Two-dimensional He⁺ in an anisotropic trap, odd in x and z: finding a lower bound with a short, complete proof

An electron moves in the xz plane at distance r from a charge 2 fixed at the origin, and at distance ρ from the z axis. A harmonic trap centred on the origin has frequency 5 along z and 1.5 across. E is the lowest level that is odd in x and z. In atomic units
  H = −∇²/2 + V, with V = −2/r + 9ρ²/8 + 25z²/2.
A large variational calculation gives E ≈ 7.51774 (computed). The task is to prove a lower bound without a basis set, and to find an upper bound.

The configurations are 0 ≤ ρ ≤ r, and V = −2/r + 25r²/2 − 91ρ²/8. The lowest state is unique and has no nodes beyond those that its symmetry forces, so it is χ times a function of r and ρ², where χ = xz. As ∇²χ = 0, ∇²(χf) = χΔf, where Δf = ∇²f + 2∇χ·∇f/χ. Then, off the axis,
  |∇r|² = 1, |∇ρ|² = 1, ∇r·∇ρ = ρ/r, Δr = 5/r, Δρ = 2/ρ.

The local energy of φ = χ exp(−S) is
  W = Hφ/φ = V + ΔS/2 − |∇S|²/2.
For any state ψ of this form, integration by parts gives ⟨ψ|H − W|ψ⟩ = ∫|∇ψ − ψ∇φ/φ|²/2 ≥ 0, so E ≥ inf W (Barta's inequality). Here S must be finite inside the region. It may have cusps, but no kink across a line, which would add a delta function to W. To be checked by hand, the proof must be short, so allow at most 20 terms in the numerator of W minus a constant, as one fraction in r and ρ. Limits are for ε → 0⁺. Proved bounds are rounded outwards.

A beam search adds simple terms to S one at a time, within that limit, with constants sized from the variational calculation. At each step it keeps up to three forms of S, judged by their gap to the computed E and the length of the numerator, and in all it tries about 140. The steps below retrace the winning form, and show in hindsight that all but the last fall short of the final bound. Each new term is compared with others that are picked afterwards, from those that do clearly worse, or from the best few of those that are too long for the search.

Start with S = αr, for which
  W = (5α − 4)/(2r) − α²/2 + 25r²/2 − 91ρ²/8.
A search over simple configurations finds one that bounds inf W from above.
  At r = 1, ρ = 1 (perpendicular to the axis), W is W₁ = −α²/2 + 5α/2 − 7/8.
So inf W ≤ W₁ = 9/4 − (2α − 5)²/8. Whatever the coefficients, that is at most 2.3.

Some candidates for a term βf, with all the coefficients optimized (computed):
  f | terms in the numerator | best β | inf W
  ln(0.5 + r² − ρ²) | 16 | 0.96 | 5.8
  r² | 5 | 0.61 | 2.7
  r² − ρ² | 6 | 1.5 | 6.6
  ρ⁴/(0.5 + r)⁴ | 36 | −3.7 | 5.5
Another candidate within the limit, r(r² − ρ²)/(0.5 + r), does better at this step. But the winning form has f = r² − ρ², for which Δf = 6, so that S = αr + β(r² − ρ²) and
  W = (5α − 4)/(2r) + 3β + 25r²/2 − (16β² + 91)ρ²/8 − (α + 2βr)²/2 + 2βρ²(α + 2βr)/r.
A search over simple configurations finds a few that bound inf W from above.
  At r = 0.75, ρ = 0.5 (at 42° to the axis), W is W₁ = −α²/2 − 5αβ/6 − 5β²/8 + 10α/3 + 3β + 73/48.
  At r = 1, ρ = 1 (perpendicular to the axis), W is W₂ = −α²/2 + 5α/2 + 3β − 7/8.
So inf W ≤ 3W₁/4 + W₂/4 = −α²/2 − 5αβ/8 − 15β²/32 + 25α/8 + 3β + 59/64 = 15247/2240 − (8α + 5β − 25)²/128 − (35β − 67)²/4480. Whatever the coefficients, that is at most 6.81.

Some candidates for a term γf, with all the coefficients optimized (computed):
  f | terms in the numerator | best γ | inf W
  r² | 6 | 0.63 | 7.17
  ρ²/(2 + ρ²) | 22 | 1.7 | 6.92
  ρ²/(2 + r)² | 22 | 4.1 | 6.83
  r²/(2 + r) | 14 | 2.2 | 6.97
  ln(0.3 + r² − ρ²) | 20 | 0.053 | 6.62
  ln(2 + r) | 10 | −7.6 | 7.06
The winning form has f = r², for which Δf = 12, so that S = αr + β(r² − ρ²) + γr² and
  W = (5α − 4)/(2r) + 3β + 6γ + 25r²/2 − (16β² + 91)ρ²/8 − (α + 2βr + 2γr)²/2 + 2βρ²(α + 2βr + 2γr)/r.
A search over simple configurations finds a few that bound inf W from above.
  At r = 0.75, ρ = 0.25 (at 19° to the axis), W is W₁ = −α²/2 − 4αβ/3 − 3αγ/2 − β² − 2βγ − 9γ²/8 + 10α/3 + 3β + 6γ + 1403/384.
  At r = 1.5, ρ = 1.5 (perpendicular to the axis), W is W₂ = −α²/2 − 3αγ − 9γ²/2 + 5α/3 + 3β + 6γ + 115/96.
  At r = 0.5, ρ = 0 (along the axis), W is W₃ = −α²/2 − αβ − αγ − β²/2 − βγ − γ²/2 + 5α + 3β + 6γ − 7/8.
So inf W ≤ 2W₁/5 + 3W₂/10 + 3W₃/10 = −α²/2 − 5αβ/6 − 9αγ/5 − 11β²/20 − 11βγ/10 − 39γ²/20 + 10α/3 + 3β + 6γ + 187/120, which is concave. Whatever the coefficients, that is at most 7.27.

Some candidates for a term δf, with all the coefficients optimized (computed):
  f | terms in the numerator | best δ | inf W
  ln(2 + r²) | 14 | 0.17 | 7.19
  r(r² − ρ²)/(1 + r) | 17 | 0.54 | 7.44
  ln(0.2 + r² − ρ²) | 20 | 0.018 | 7.19
  ln(1 + ρ²) | 14 | 0.19 | 7.38
  ρ²/(2 + ρ²) | 22 | 0.33 | 7.38
The winning form has f = r(r² − ρ²)/(1 + r), for which Δf = (15r² − 9ρ² + 19r³ − 7rρ² + 6r⁴)/(r(1 + r)³), so that S = αr + β(r² − ρ²) + γr² + δr(r² − ρ²)/(1 + r).
The optimum has α ≈ 0.802, β ≈ 1.28, γ ≈ 0.641 and δ ≈ 0.537. To leave room to round the coefficients, aim for E ≥ 7.43. No short proof of that is found, nor of E ≥ 7.4, so settle for E ≥ 7.37.

Round the coefficients to fractions one at a time, optimizing the rest again. Repeat with larger denominators, and keep the shortest proof found. With S = 4r/5 + 19(r² − ρ²)/15 + 13r²/20 + 8r(r² − ρ²)/(15(1 + r)),
  ∂S/∂r = 4/5 + 23r/6 + 8(r² − ρ²)/(15(1 + r)) + 16r²/(15(1 + r)) − 8r(r² − ρ²)/(15(1 + r)²) = (24 + 163r + 302r² − 16ρ² + 147r³)/(30(1 + r)²)
  ∂S/∂ρ = −38ρ/15 − 16rρ/(15(1 + r)) = −2ρ(19 + 27r)/(15(1 + r))
  ΔS = 4/r + 77/5 + 8r/(1 + r) − 24ρ²/(5r(1 + r)) − 88r²/(15(1 + r)²) + 88ρ²/(15(1 + r)²) + 16r³/(15(1 + r)³) − 16rρ²/(15(1 + r)³)
Multiply W − 7.37 by D = 1800r(1 + r)⁴, which is positive, one part at a time:
  D(V − 7.37) = −3600 − 27666r − 74664r² − 71496r³ − 20475rρ² + 33336r⁴ − 81900r²ρ² + 121734r⁵ − 122850r³ρ² + 90000r⁶ − 81900r⁴ρ² + 22500r⁷ − 20475r⁵ρ²
  DΔS/2 = 3600 + 28260r + 84240r² − 4320ρ² + 113880r³ − 7680rρ² + 71040r⁴ − 3360r²ρ² + 16740r⁵
  D|∇S|²/2 = r(24 + 163r + 302r² − 16ρ² + 147r³)² − 8ρ²(1 + r)(19 + 27r)(24 + 163r + 302r² − 16ρ² + 147r³) + 16rρ²(1 + r)²(19 + 27r)²
    = 576r + 7824r² − 3648ρ² + 41065r³ − 28600rρ² + 105508r⁴ − 88320r²ρ² + 2432ρ⁴ + 139126r⁵ − 128080r³ρ² + 6144rρ⁴ + 88788r⁶ − 84288r⁴ρ² + 3456r²ρ⁴ + 21609r⁷ − 20088r⁵ρ²
  N = D(W − 7.37) = 18r + 1752r² − 672ρ² + 1319r³ + 445rρ² − 1132r⁴ + 3060r²ρ² − 2432ρ⁴ − 652r⁵ + 5230r³ρ² − 6144rρ⁴ + 1212r⁶ + 2388r⁴ρ² − 3456r²ρ⁴ + 891r⁷ − 387r⁵ρ²
Take out squares, and factors that can't be negative in any configuration:
  N = r(38r + 30r² + 3ρ²)(5 − 3r²)² + ρ⁴(118 + 69r)(4 − 3r)²/3 + (672 + 5r² + 3063ρ² + 248r³ + 5568rρ² + 870r⁴ + 3258r²ρ² + 621r⁵ + 207r³ρ²)(r² − ρ²) + 18r + 130r² + 569r³ + 370rρ² + 3r⁴ + 2r²ρ² + 5ρ⁴/3
In the final forms, every term is a product of squares and of factors that are nonnegative in the allowed ranges, so W ≥ 7.37 everywhere, and E ≥ 7.37.

For an upper bound, try ψ = χP exp(−S), with S = αr and P a polynomial. With the parameters optimized (computed), a constant polynomial gives 9.109. Add up to three more terms, one at a time, for as long as each closes at least 5% of the gap to the computed E and leaves the working short.
For the first of them, eight candidates are tried. The best, and a few of those that do clearly worse, would give:
  ρ²: 8.132
  r⁴: 8.540
  r: 8.576
  r³: 8.454
Keep ρ².
The other seven are tried for the next term, and are listed in the same way:
  rρ²: 7.975
  r⁴: 7.958
  r² − ρ²: 8.041
Keep r⁴.
The other six are tried for the next term, and are listed in the same way:
  r: 7.799
  rρ²: 7.911
  r³: 7.890
  r²: 7.830
  r² − ρ²: 7.830
Keep r.

Take S = 9r/2 and P = 1 + 8ρ² − r⁴ + 3r. By the variational principle E ≤ ⟨WP² + |∇P|²/2⟩/⟨P²⟩, where ⟨X⟩ is the mean of X with weight |χ|² exp(−2S). Here
  W = V + ΔS/2 − |∇S|²/2 = 37/(4r) − 81/8 + 25r²/2 − 91ρ²/8
  P² = 1 + 6r + 9r² + 16ρ² + 48rρ² − 2r⁴ + 64ρ⁴ − 6r⁵ − 16r⁴ρ² + r⁸
  |∇P|²/2 = 9/2 + 48ρ²/r + 128ρ² − 12r³ − 64r²ρ² + 8r⁶
Averaged over directions with weight |χ|², ρ² → r²/2, ρ⁴ → 5r⁴/16 and ρ⁶ → 7r⁶/32. The radial integral has the weight r⁵, with r from 0 to ∞. Every integrand is then a polynomial times an exponential, and ∫rⁿ exp(−kr) = n!/kⁿ⁺¹.
With the exact means, ⟨P²⟩ ≈ 26.298 and ⟨WP² + |∇P|²/2⟩ ≈ 205.45, which proves E ≤ 7.813.

Together, 7.37 ≤ E ≤ 7.813, a window of 0.443.